Lowest level of a quantum-well structure with 450 meV barriers

In this cross-section the outer rectangles reach to infinity. The inner columns are 5, 3 and 5 nm wide, and the inner rows, from the top, 8 and 3 nm high.

  1    2   [3]  [4]   5
  6   [7]  [8]  [9]  10
 11  [12]  13  [14]  15
 16   17   18  [19]  20

Brackets mark the well material, with V = 0 and effective mass m = 0.025. Elsewhere V = 450 meV and m = 0.067. Bound the lowest level E of −∇·c∇ + V in the plane, where c = (38.1/m) meV·nm², and its binding energy below the continuum of the quantum wells. Then bound the probabilities of some well-occupied rectangles.

Bounds, including those on the binding energy and probabilities, are rounded outwards (lower ones down, upper ones up). Gaps, binding energies and the probabilities' ranges come from the printed bounds.

In meV and nm, c = 1524 in the well and 568.7 outside. Motion along any one column or row costs at least that line's one-dimensional lowest level ε.

line | well widths | ε ≥
column 1, 6, 11, 16 | no well | 450
column 2, 7, 12, 17 | 11 nm | 53.4
column 3, 8, 13, 18 | unbounded | 0
column 4, 9, 14, 19 | unbounded | 0
column 5, 10, 15, 20 | no well | 450
row 1, 2, 3, 4, 5 | 8 nm | 80.3
row 6, 7, 8, 9, 10 | 13 nm | 42.4
row 11, 12, 13, 14, 15 | 5 nm and 5 nm | 126.7
row 16, 17, 18, 19, 20 | 5 nm | 136.2

The outermost lines put the continuum's edge between 80.3938 and 80.3939. With ε as the potential along the other axis, and the smaller c throughout, the adiabatic bound is E ≥ 35.7 by columns and 66.6 by rows. Hard walls around an 8 nm strip give E ≤ 1524×π²/64 ≤ 235.1, too high to show binding.

Hersch's method gives each shared border its own number p, and adds p∫ψ² over that border to the energy on one side and −p∫ψ² on the other, which changes nothing in total. Each rectangle then separates into intervals with these Robin coefficients at their ends (c∂ψ/∂n + pψ = 0), and E is at least the lowest rectangle's level. The table gives each interval's two coefficients and its ground state, with rounded constants and coordinates measured within the rectangle, and adds up the exact levels, each rounded down.

rectangle | x ends: ground state | y ends: ground state | level ≥
1 | (open, −185): exp(0.325x) | (−420, open): exp(−0.739y) | 450 − 60.2 − 310.3 = 79.5
2 | (185, −435): cosh(0.765x + 0.45) | (−145, open): exp(−0.255y) | 450 − 333.1 − 37.0 = 79.9
3 | (435, −75): cos(0.228x − 0.90) | (−60, open): exp(−0.0394y) | 79.2 − 2.4 = 76.8
4 | (75, 460): cos(0.228x − 0.21) | (−40, open): exp(−0.0262y) | 78.9 − 1.1 = 77.8
5 | (−460, open): exp(−0.809x) | (−10, open): exp(−0.0176y) | 450 − 372.2 − 0.2 = 77.6
6 | (open, −480): exp(0.844x) | (115, 420): sin(0.243(8−y) + 0.32) | 450 − 405.2 + 33.6 = 78.4
7 | (480, −95): sin(0.147x + 0.44) | (295, 145): cos(0.170y − 0.85) | 32.7 + 44.0 = 76.7
8 | (95, 35): cos(0.166x − 0.36) | (330, 60): cos(0.152y − 0.96) | 41.8 + 35.0 = 76.8
9 | (−35, 465): sin(0.182(5−x) + 0.54) | (250, 40): cos(0.135y − 0.88) | 50.2 + 27.5 = 77.7
10 | (−465, open): exp(−0.818x) | (65, 10): cos(0.116y − 0.78) | 450 − 380.3 + 7.6 = 77.3
11 | (open, −460): exp(0.809x) | (325, −115): sin(0.0741y + 0.13) | 450 − 372.2 + 3.1 = 80.9
12 | (460, 190): cos(0.261x − 0.86) | (500, −295): sinh(0.128y + 0.41) | 103.6 − 25.2 = 78.4
13 | (−190, −220): cosh(0.540x − 0.72) | (130, −330): cosh(0.595y + 0.40) | 450 − 166.1 − 201.4 = 82.5
14 | (220, 460): cos(0.268x − 0.49) | (305, −250): sinh(0.142y + 0.88) | 109.3 − 30.7 = 78.6
15 | (−460, open): exp(−0.809x) | (105, −65): sin(0.0468y + 0.25) | 450 − 372.2 + 1.2 = 79.0
16 | (open, −325): exp(0.572x) | (open, −325): exp(0.572y) | 450 − 185.8 − 185.8 = 78.4
17 | (325, 205): sin(0.359x + 0.56) | (open, −500): exp(0.879y) | 450 + 73.4 − 439.7 = 83.7
18 | (−205, −415): cosh(0.770x − 0.51) | (open, −130): exp(0.229y) | 450 − 337.6 − 29.8 = 82.6
19 | (415, 445): cos(0.301x − 0.74) | (open, −305): exp(0.200y) | 138.1 − 61.1 = 77.0
20 | (−445, open): exp(−0.783x) | (open, −105): exp(0.185y) | 450 − 348.3 − 19.4 = 82.3

Hence E ≥ 76.7, set by rectangle 7. Subdividing tightens this. Each row below uses the optimal p on its grid for the lower bound, and Rayleigh–Ritz with piecewise biquadratic functions for the upper one. Those end in exponential tails.

parts per inner side | per open side | numbers p | lower | upper | gap/binding | time
1 | 1 | 31 | 77.57 | 84.50 | 1168% | 9 ms
2 | 2 | 142 | 79.42 | 80.21 | 133% | 30 ms
4 | 4 | 604 | 79.70 | 79.85 | 25% | 90 ms
8 | 8 | 2488 | 79.772 | 79.805 | 5.6% | 0.5 s
16 | 17 | 10676 | 79.7927 | 79.8007 | 1.3% | 2.9 s

It binds by 0.5931 to 0.6012 meV (the table divides by the first), where the adiabatic bound allows 13.8 and the certificate 3.7.

Add a potential ±v where the ground state has probability P. As a trial state it gives E(±v) ≤ E ± vP, so with E ≤ 79.8007, Hersch's lower bounds on E(+v) and E(−v) confine P.

place | v | E(+v) ≥ | E(−v) ≥ | proved range of P | best trial state
4 | 2 | 80.6222 | 78.8440 | 41.0% to 47.9% | 44.7%
3 | 2 | 80.2290 | 79.2964 | 21.4% to 25.3% | 23.5%
9 | 2 | 79.9608 | 79.5583 | 8.0% to 12.2% | 9.9%
8 | 5 | 80.1009 | 79.3496 | 6.0% to 9.1% | 7.4%
the barrier | 5 | 80.1075 | 79.4348 | 6.1% to 7.4% | 6.7%